Weighted clusters for the spin-1/2 XY model on the pendant-spin NbO net, J = (1, 1), Δ = 0

Spins 1/2 sit on the infinite NbO net with one extra site hanging from every site. Its 3D cell has six sites (A1 to A3, B1 to B3), and A2(−1,−1,0) is A2 shifted by (−1,−1,0) cells. Each cell's nine bonds form two symmetry classes:
class 1, J₁ = 1: A1–A2, A1–A2(−1,−1,0), A1–A3(−1,0,0), A1–A3(0,0,1), A2–A3, A2–A3(0,1,1) (making a connected net)
class 2, J₂ = 1: A1–B1, A2–B2, A3–B3 (to the pendant sites, making dimers)
H = Σ J (SˣᵢSˣⱼ + SʸᵢSʸⱼ + Δ SᶻᵢSᶻⱼ) counts each bond once, with Δ = 0 and ħ = 1. Bound the ground-state energy per site, e.

Bounds are rounded outwards (lower ones down, upper ones up). Unless stated otherwise, gaps and percentages come from the printed numbers.

Let t₁, t₂ be the means of ⟨SˣSˣ + SʸSʸ⟩ over each class and z₁, z₂ those of ⟨SᶻSᶻ⟩ over each class. Then e = t₁ + 0.5 t₂. One bond splits by its total Sᶻ, with levels −0.5, 0.5, 0. Term by term, e ≥ −(3/2) × 0.5 = −0.7500.

Any state bounds e from above. These repeat a unit along the given cell vectors, perhaps with commuting or disjoint gates on top, so that interval arithmetic can evaluate them on the infinite lattice.
optimized unit | repeated by | e ≤
twelve unentangled spins | (1,1,0) (1,0,1) (0,1,1) | −0.375 + 10⁻⁶
twelve spins with 18 commuting gates exp(−iθSᶻSᶻ), one a bond, in local axes | (1,1,0) (1,0,1) (0,1,1) | −0.4051
two 12-site clusters | (1,1,2) (1,−1,0) (0,1,−1) | −0.3992
one 12-site cluster joined by two 4-site gates | (1,1,0) (1,0,1) (0,1,1) | −0.4044

For Anderson's cluster bound, spread one cell's total couplings, 6 for t₁, 3 for t₂, 0 for z₁ and 0 for z₂, over the matching terms in a cluster, to make an operator W. Averaged over its symmetry copies, ⟨W⟩ = 6e in the ground state, so e ≥ λ/6 for its lowest eigenvalue λ. The weights can be tuned, and other terms added with weights that cancel over equivalent places, since neither changes that average. These are six of 39 clusters tried with tuned weights, each the best trade-off of bound and simplicity in its size range, except V, picked as a weaker contrast:
I, A1 with four of its five neighbours: A1, A2(−1,−1,0), A3(−1,0,0), A3(0,0,1), B1
II, A1 with its five neighbours and one further site: A1, A2(−1,−1,0), A2, A3(−1,0,0), A3(0,0,1), B1, B2(−1,−1,0)
III, A1 with its five neighbours and three further sites: A1, A2(−1,−1,0), A2, A3(−1,0,0), A3(0,0,1), B1, B2(−1,−1,0), A3(−1,−1,0), A3(−1,0,1)
IV, a class-1 bond with its eight neighbours and two further sites: A1, A2, B1, B2, A1(1,1,0), A2(−1,−1,0), B1(1,1,0), B2(−1,−1,0), A3, A3(−1,0,0), A3(0,0,1), A3(0,1,1)
V, a class-1 octagon with four of its 24 neighbours: A1, A2, A1(1,1,0), A3(0,1,0), A1(0,1,−1), A2(−1,0,−1), A1(−1,0,−1), A3(−1,0,0), B1, B1(1,1,0), B1(−1,0,−1), B1(0,1,−1)
VI, a class-1 bond with its eight neighbours and four further sites: A1, A2, B1, B2, A1(1,1,0), A2(−1,−1,0), A3, A3(−1,0,0), A3(0,0,1), A3(0,1,1), B3, B3(−1,0,0), B3(0,0,1), B3(0,1,1)

The table has certified lower bounds on e, with the number of free weights in brackets. The gap is from a row's best bound to the best trial state's energy, relative to that energy's magnitude, 0.4051.
cluster | sites | bonds by class | equal weights | tuned weights | added pair terms | added four-site terms | gap | seconds
I | 5 | 3+1 | −0.4622 | −0.4622 (2) | −0.4622 (4) | −0.4622 (7) | 14% | 0.1
II | 7 | 4+2 | −0.4595 | −0.4437 (6) | −0.4374 (16) | −0.4367 (77) | 7.8% | 0.5
III | 9 | 6+2 | −0.4473 | −0.4360 (8) | −0.4304 (26) | not run | 6.2% | 1
IV | 12 | 7+4 | −0.4524 | −0.4295 (6) | −0.4250 (22) | not run | 4.9% | 3
V | 12 | 8+4 | −0.4610 | none free | none free | none free | 14% | 0.3
VI | 14 | 7+6 | −0.4461 | −0.4273 (6) | −0.4215 (24) | not run | 4.0% | 6
On VI, tuned weights close 46% of the gap from −0.4461 and added pair terms 14%. The 9 sites of III beat the 12 of V by 0.0306.

Number the sites of IV from 1 to 12. Each row's terms share its weight evenly.
for | terms | equal weight | mean in a ground state of that W | tuned weight
t₁ | 1–2 | 6/7 | −0.211 | 3.1
t₁ | 1–6, 2–5 | 12/7 | −0.219 | 1.8
t₁ | 1–10, 1–11, 2–9, 2–12 | 24/7 | −0.311 | 1.1
t₂ | 1–3, 2–4 | 1.5 | −0.301 | 2.1
t₂ | 5–7, 6–8 | 1.5 | −0.427 | 0.9
z₁ | 1–2 | 0 | −0.022 | −1.9
z₁ | 1–6, 2–5 | 0 | −0.033 | −0.1
z₁ | 1–10, 1–11, 2–9, 2–12 | 0 | −0.064 | 2
z₂ | 1–3, 2–4 | 0 | −0.054 | 0.5
z₂ | 5–7, 6–8 | 0 | −0.178 | −0.5
Equal weights let t₁ be −0.311 on 1–10 but −0.211 on the equivalent 1–2. Tuning gives these two terms the weights 0.28 and 3.1, and both means become −0.268 in a mixture of the tuned W's lowest states. For total Sᶻ = 0, 1, 2, 3, 4, W's lowest levels are −2.5766, −2.5631, −2.5163, −2.4131, −2.2185, and no other sector goes below the least of them. With these rounded weights, interval Cholesky factorization proves W ≥ −2.5767, so e ≥ −0.4295.

That optimum still tells apart operators that the lattice makes equivalent. Added terms equalize the sets (a), (b) and (c) in turn, each the best of up to four tried, using five of the 16 further free weights.
set | added terms | mean just before its turn | weight
(a) | SˣSˣ + SʸSʸ on 1–4, 2–3 | 0.256 | 0.2
(a) | SˣSˣ + SʸSʸ on 1–8, 2–7 | 0.231 | −1
(a) | SˣSˣ + SʸSʸ on 3–6, 4–5 | 0.264 | −0.17
(a) | SˣSˣ + SʸSʸ on 3–10, 3–11, 4–9, 4–12 | 0.255 | 0.97
(b) | SˣSˣ + SʸSʸ on 1–5, 2–6 | 0.240 | −0.69
(b) | SˣSˣ + SʸSʸ on 9–12, 10–11 | 0.255 | 0.69
(c) | Sᶻ₁Sᶻ₅, Sᶻ₂Sᶻ₆ | −0.010 | −0.34
(c) | Sᶻ₉Sᶻ₁₂, Sᶻ₁₀Sᶻ₁₁ | 0.006 | 0.34
The ten earlier weights are now 2.67, −0.37, 3.7, 3.12, −0.12, −1.31, 2.13, −0.82, −0.46, 0.46. With this rounding, W ≥ −2.5540, so e ≥ −0.4257, a gain of 0.0038. With unrounded weights, the three steps bring 75%, 8% and 18% of the gain (101% in all, owing to rounding). The table's −0.4250 comes from a separate certificate, with all 22 free weights tuned to seven decimals.

The best lower bound is the table's entry for VI with added pair terms, whose certificate isn't printed. So −0.4215 ≤ e ≤ −0.4051, which is 0.0301 to 0.0465 below the unentangled state's −0.375. Quantum Monte Carlo on 1296 sites at temperature 1/40 gives an uncertified −0.4087 ± 0.0001, 78% of the way from the lower bound to the upper.
uncertified mean | optimum of cluster VI | best trial state | difference × coefficient in e
t₁ | −0.2640 | −0.2537 | 0.0103
t₂ | −0.3150 | −0.3029 | 0.0061
z₁ | −0.0312 | −0.0281 | 0.0000
z₂ | −0.0694 | −0.0598 | 0.0000
The last column adds up to 0.0164, which is cluster VI's gap.

Retuning cluster IV, without added terms, at other values of Δ gives these bounds, beside its uncertified means:
Δ | e ≥ | t₁ | t₂ | z₁ | z₂
−0.6 | −0.3920 | −0.27 | −0.30 | −0.03 | −0.05
−0.4 | −0.4029 | −0.27 | −0.30 | −0.03 | −0.06
−0.2 | −0.4153 | −0.27 | −0.31 | −0.03 | −0.07
0.2 | −0.4453 | −0.26 | −0.33 | −0.04 | −0.09
0.4 | −0.4631 | −0.26 | −0.34 | −0.04 | −0.10
0.8 | −0.5076 | −0.23 | −0.34 | −0.07 | −0.13
Used as a trial state at another Δ, the original ground state has energy e + (z₁ + 0.5 z₂)(Δ), which can't be below that row's bound. Since e ≤ −0.4051, Δ = 0.8 gives z₁ + 0.5 z₂ ≥ (−0.5076 + 0.4051)/0.8 ≥ −0.129 and Δ = −0.6 gives z₁ + 0.5 z₂ ≤ (−0.3920 + 0.4051)/(−0.6) ≤ −0.021.